Spectral gap of a quantum graph with 13 vertices and 21 wires

The wires are AK, AM, BC, BD, CF, DH, DK, EG, EH, FL, GH, GK, HI, HJ of length 1; AB, CL, DE, EF, IJ, IK, JL of length 3. The Hamiltonian is −d²/dx², with ψ continuous and outgoing slopes that add up to zero at each vertex, so λ₁ = 0. Bound the gap λ₂. How far does it fall when a wire is cut at its midpoint?

Bounds are rounded outwards (lower ones down, upper ones up). Percentages and ratios come from the printed bounds.

Cutting AM disconnects the graph, so rearrangement compares it only with an interval of the same length 35 (Nicaise): λ₂ ≥ π²/1225 ≥ 0.00805.

From above, take ψ linear on each wire, with A = −6, B = 2, C = 9, D = −3, E = −2, F = 10, G = −4, H = −4, I = −6, J = −1, K = −6, L = 12, M = −7.

wire | ℓ | ∫ψ′² | ∫ψ | ∫ψ²
AB | 3 | 64/3 | −6 | 28
AK | 1 | 0 | −6 | 36
AM | 1 | 1 | −13/2 | 127/3
BC | 1 | 49 | 11/2 | 103/3
BD | 1 | 25 | −1/2 | 7/3
CF | 1 | 1 | 19/2 | 271/3
CL | 3 | 3 | 63/2 | 333
DE | 3 | 1/3 | −15/2 | 19
DH | 1 | 1 | −7/2 | 37/3
DK | 1 | 9 | −9/2 | 21
EF | 3 | 48 | 12 | 84
EG | 1 | 4 | −3 | 28/3
EH | 1 | 4 | −3 | 28/3
FL | 1 | 4 | 11 | 364/3
GH | 1 | 0 | −4 | 16
GK | 1 | 4 | −5 | 76/3
HI | 1 | 4 | −5 | 76/3
HJ | 1 | 9 | −5/2 | 7
IJ | 3 | 25/3 | −21/2 | 43
IK | 3 | 0 | −18 | 108
JL | 3 | 169/3 | 33/2 | 133
all | 35 | 757/3 | 1/2 | 3601/3

With its mean removed, λ₂ ≤ (757/3)/(3601/3 − (1/2)²/35) = 105980/504137 ≤ 0.2103.

On all such functions, ∫ψ′² − 0.18∫ψ² has the diagonal (2.033, 2.033, 2.033, 2.973, 2.187, 2.033, 2.82, 4.7, 1.247, 1.247, 2.973, 1.247, 0.94) and the off-diagonals −1.03 for ℓ = 1 and −0.4233 for ℓ = 3. Of its pivots 2.03, 1.95, 1.49, 2.23, 2.11, 1.14, 2.26, 2.00, 0.718, −0.547, 9.84, 0.366, 0.252, one is negative, so these functions' gap exceeds 0.18. The rest of a general ψ vanishes at the vertices, adds its energy without a cross term, and costs at least π²/9. By Cauchy–Schwarz, 1/λ₂ ≤ 1/0.18 + 9/π², so λ₂ ≥ 0.1546. Dividing the wires into equal elements, the same two arguments give:

length | nodes | lower | upper | width/upper | time
1 | 27 | 0.1884 | 0.1922 | 2.0% | 2 ms
1/2 | 62 | 0.18898 | 0.18990 | 0.48% | 3 ms
1/4 | 132 | 0.18911 | 0.18934 | 0.12% | 10 ms
1/8 | 272 | 0.189142 | 0.189199 | 0.030% | 50 ms

On a wire of length ℓ, a solution of energy k² is fixed by its end values, which allows an exact count. The number of levels below k² is Σ⌊kℓ/π⌋ plus the number of negative Gaussian pivots of the vertex matrix with diagonal Σ cot kℓ and off-diagonals −1/sin kℓ.

Here every kℓ is below π, so only the pivots count.

k | pivots, A to M | count
0.43491 | 4.58, 4.34, 3.28, 4.92, 4.63, 2.35, 5.07, 3.77, 1.20, −4.12, 13.4, 0.263, 0.00040 | 1
0.43492 | 4.58, 4.34, 3.28, 4.92, 4.63, 2.35, 5.07, 3.77, 1.20, −4.12, 13.4, 0.262, −0.00022 | 2

The count alone gives 0.1891467 ≤ λ₂ ≤ 0.1891555, and its lower bound is 23 times the first one.

A cut only removes a constraint, so it cannot raise λ₂. The same count is repeated for each wire that lies on a loop.

cut | trial ψ at its vertices | new λ₂ ≥ | new λ₂ ≤ | change of midpoint
JL | −1, 12 | 0.10943 | 0.10944 | −42%
EF | −2, 10 | 0.12206 | 0.12207 | −35%
AB | −6, 2 | 0.14871 | 0.14872 | −21%
BC | 2, 9 | 0.086599 | 0.086600 | −54%
BD | 2, −3 | 0.12935 | 0.12936 | −32%
IJ | −6, −1 | 0.17412 | 0.17413 | −7.9%
CL | 9, 12 | 0.18164 | 0.18165 | −4.0%
DK | −3, −6 | 0.17538 | 0.17539 | −7.3%
HJ | −4, −1 | 0.14459 | 0.14460 | −24%
EG | −2, −4 | 0.18185 | 0.18186 | −3.9%
EH | −2, −4 | 0.18581 | 0.18582 | −1.8%
FL | 10, 12 | 0.17167 | 0.17168 | −9.2%
GK | −4, −6 | 0.18161 | 0.18162 | −4.0%
HI | −4, −6 | 0.16828 | 0.16829 | −11%
CF | 9, 10 | 0.17958 | 0.17959 | −5.1%
DE | −3, −2 | 0.18885 | 0.18886 | −0.16%
DH | −3, −4 | 0.18790 | 0.18791 | −0.66%
AK | −6, −6 | 0.10082 | 0.10083 | −47%
GH | −4, −4 | 0.18824 | 0.18825 | −0.48%
IK | −6, −6 | 0.18914 | 0.18915 | unresolved

Among these, the largest fall is 54%, for BC.